A two-dimensional donor with Rashba coupling, in an in-plane Zeeman field

In effective atomic units, H = ½p² + ½(σ_xp_y − σ_yp_x) − ½σ_x − 1/r, with Pauli matrices σ. Enclose E, the lowest level with odd parity under x → −x combined with σ_x, in the 2D continuum.

Bounds are rounded outwards (lower ones down, upper ones up), and each ε up to which W ≥ 0 is proved is rounded down. Gaps and percentages come from the printed numbers.

Without the attraction, H₀ has the lowest band ½p² − √((½p_y − 0.5)² + (½p_x)²). At its minimum the spin lies along the field, and the energy is E₀ = −0.5²/2 − 0.5 = −0.625. Below, a label (m, spin) stands for its normalized projection on the mirror sector, so that m = 0 with ↑ has the spinor (|↑⟩ − |↓⟩)/√2.

Absorbing the coupling into a matrix gauge field costs at most (0.25 + 0.25)/2, so the diamagnetic inequality gives E ≥ −2 − 0.25 − 0.5 = −2.75. Giving 0.395p² to the attraction puts its lowest level in this sector, n = 1/2, at −2/0.79. Then the band of H₀ − 0.395p² starts at −0.5²/0.42 − 0.5 = −23/21. Together, E ≥ −3.627. From above, the trial function e^(−λr) with n, m, spin = 1/2, 0, ↑ has ⟨H⟩ = 0.5λ² − 2λ + 0.5, and λ = 2 gives E ≤ −1.5.

To prove E ≥ ε, show that H − ε has no negative eigenvalue. For a share t of the kinetic energy, write H − ε = [t(p² + λ²)/2 − 1/r] + W. The bracket is diagonal in the Sturmians, which are Coulomb functions with the common exponent λ and ⟨1/r⟩ = 1. Its entries are tλn − 1, with n = radial nodes + |m| + ½, so only the first few are negative. If W ≥ 0, then W ≥ WP(PWP)⁻¹PW for any projector P (Aronszajn), and with P on a few Sturmians that leaves a finite matrix. For one function φ, with w = ⟨s, Wφ⟩ on each Sturmian s, the determinant changes sign, so that one negative eigenvalue is lifted, if ⟨φ, Wφ⟩ + Σw²/(tλn − 1) < 0. Sturmians left out of a table have w = 0.

Take t = 0.6, λ = 2 and ε = −2.04. Then the band of H₀ − 0.3p² starts at −0.5²/0.8 − 0.5 = −0.8125. That is at least ε + tλ²/2 = −0.84, so W ≥ 0. For the single Sturmian φ with n, m, spin = 1/2, 0, ↑,
  Wφ = [0.4/r + 0.04 + ½(σ_xp_y − σ_yp_x) − ½σ_x]φ.
The table has each operator's element between s and φ at λ = 1. By scaling, w is their sum with the weights 0.04/2 = 0.02, 0.5 and −0.5/2 = −0.25, plus 0.4 for s = φ.
s (n, m, spin) | overlap | σ_xp_y − σ_yp_x | σ_x | w | tλn − 1 | w²/(tλn − 1)
1/2, 0, ↑ | 1/2 | 0 | −1/2 | 0.5350 | −0.4 | −0.7156
3/2, 0, ↑ | −1/2 | 0 | 1/2 | −0.1350 | 0.8 | 0.02278
3/2, 1, ↓ | 0 | √2/2 | 0 | 0.3536 | 0.8 | 0.1563
The last column and ⟨φ, Wφ⟩ = 0.5350 add up to −0.0015 < 0. That lifts the bracket's only negative entry, so E ≥ −2.04.

A mixture φ = Σ c·s does better, at t = 0.6, λ = 1.8 and ε = −1.83. Then the band of H₀ − 0.3p² starts at −0.5²/0.8 − 0.5 = −0.8125. That covers ε + tλ²/2 = −0.858. With ⟨X⟩ for ⟨s, Xφ⟩ at λ = 1.8,
  w = ⟨s, Wφ⟩ = 0.72·n·c + 0.21⟨1⟩ + 0.5⟨σ_xp_y − σ_yp_x⟩ − 0.5⟨σ_x⟩.
s (n, m, spin) | c | ⟨1⟩ | ⟨σ_xp_y − σ_yp_x⟩ | ⟨σ_x⟩ | w | tλn − 1 | w²/(tλn − 1)
1/2, 0, ↑ | 15 | 3.889 | −2.121 | −3.889 | 7.101 | −0.46 | −109.6
3/2, 0, ↑ | 1 | −3.333 | 0 | 3.333 | −1.286 | 0.62 | 2.667
3/2, 1, ↑ | −1 | −0.833333 | 0 | −2.50000 | −0.005000 | 0.62 | 4.0e-5
3/2, 1, ↓ | −3 | −2.5000 | 10.607 | −0.83333 | 1.955 | 0.62 | 6.165
5/2, 0, ↑ | 0 | −0.55556 | 2.1213 | 0.55556 | 0.6662 | 1.7 | 0.26
5/2, 1, ↑ | 0 | 0.48113 | 0 | 1.4434 | −0.6207 | 1.7 | 0.23
5/2, 1, ↓ | 0 | 1.443 | 1.225 | 0.4811 | 0.6750 | 1.7 | 0.27
5/2, 2, ↓ | 0 | 0 | −1.732 | 0 | −0.8660 | 1.7 | 0.44
Here Σ cw = 99.37 and the last column sums to −99.57. Their total is negative, so E ≥ −1.83.

Now P takes all Sturmians with n ≤ N. The upper bound is Rayleigh–Ritz's in the same shells, with its own λ, and both are checked in interval arithmetic.
N | functions | λ | t | lower | upper | gap/binding | seconds, given λ
1/2 | 1 | 1.9 | 0.64 | −2.05 | −1.50 | 0.47 | 0.009
3/2 | 4 | 1.9 | 0.56 | −1.8084 | −1.7935 | 0.013 | 0.009
5/2 | 9 | 1.9 | 0.56 | −1.80075 | −1.80030 | 3.8e-4 | 0.009
9/2 | 25 | 1.9 | 0.56 | −1.80057367 | −1.80057337 | 2.6e-7 | 0.01
λ and t are only roughly tuned in each row, so a row can do worse than an earlier bound. The binding energy obeys 1.17557337 ≤ E₀ − E ≤ 1.17557367, and relative gaps use its lower end. The earlier lower bounds fall short of the best upper one by 81% (diamagnetic inequality), 155% (shared kinetic energy), 20% (one-function projection) and 2.5% (mixture).

Perturbation theory from −2 adds 0.5 at first order, and −0.25 (|m| = 1) at second order. Its total, −1.7500, is above the best upper bound by 4.3% of the binding energy.

At N = 5/2 and λ = 1.9, a small t leaves more Sturmians with tλn < 1, and a large t makes W ≥ 0 fail sooner:
t | 1/(tλ) | W ≥ 0 is proved up to ε = | lower
0.06 | 8.77 | −0.742 | none found
0.1 | 5.26 | −0.820 | none found
0.3 | 1.75 | −1.221 | −1.80157
0.56 | 0.940 | −1.795 | −1.80075
0.78 | 0.675 | −2.477 | −2.477

The best Ritz function's moments (uncertified), with the first trial's in brackets, are ⟨1/r⟩ ≈ 3.86 (4.00), ⟨r⟩ ≈ 0.534 (0.500), ⟨σ_xp_y − σ_yp_x⟩ ≈ −1.10 (0) and ⟨σ_x⟩ ≈ −0.802 (−1.00). The weights of abs(m) = 0, 1 and 2 are 0.8689, 0.1301 and 9.6e-4.

Other levels, bounded the same way:
sector | level | lower | upper | level − E ≥ | ≤
even mirror parity | 1 | −2.7123 | −2.7122 | −0.9118 | −0.9116

Varying a factor on the coupling:
factor | E₀ | binding at least | at most
0.3 | −0.51125 | 1.0186 | 1.0187
0.7 | −0.56125 | 1.0936 | 1.0937
1 | −0.625 | 1.1755 | 1.1756
1.4 | −0.745 | 1.3040 | 1.3041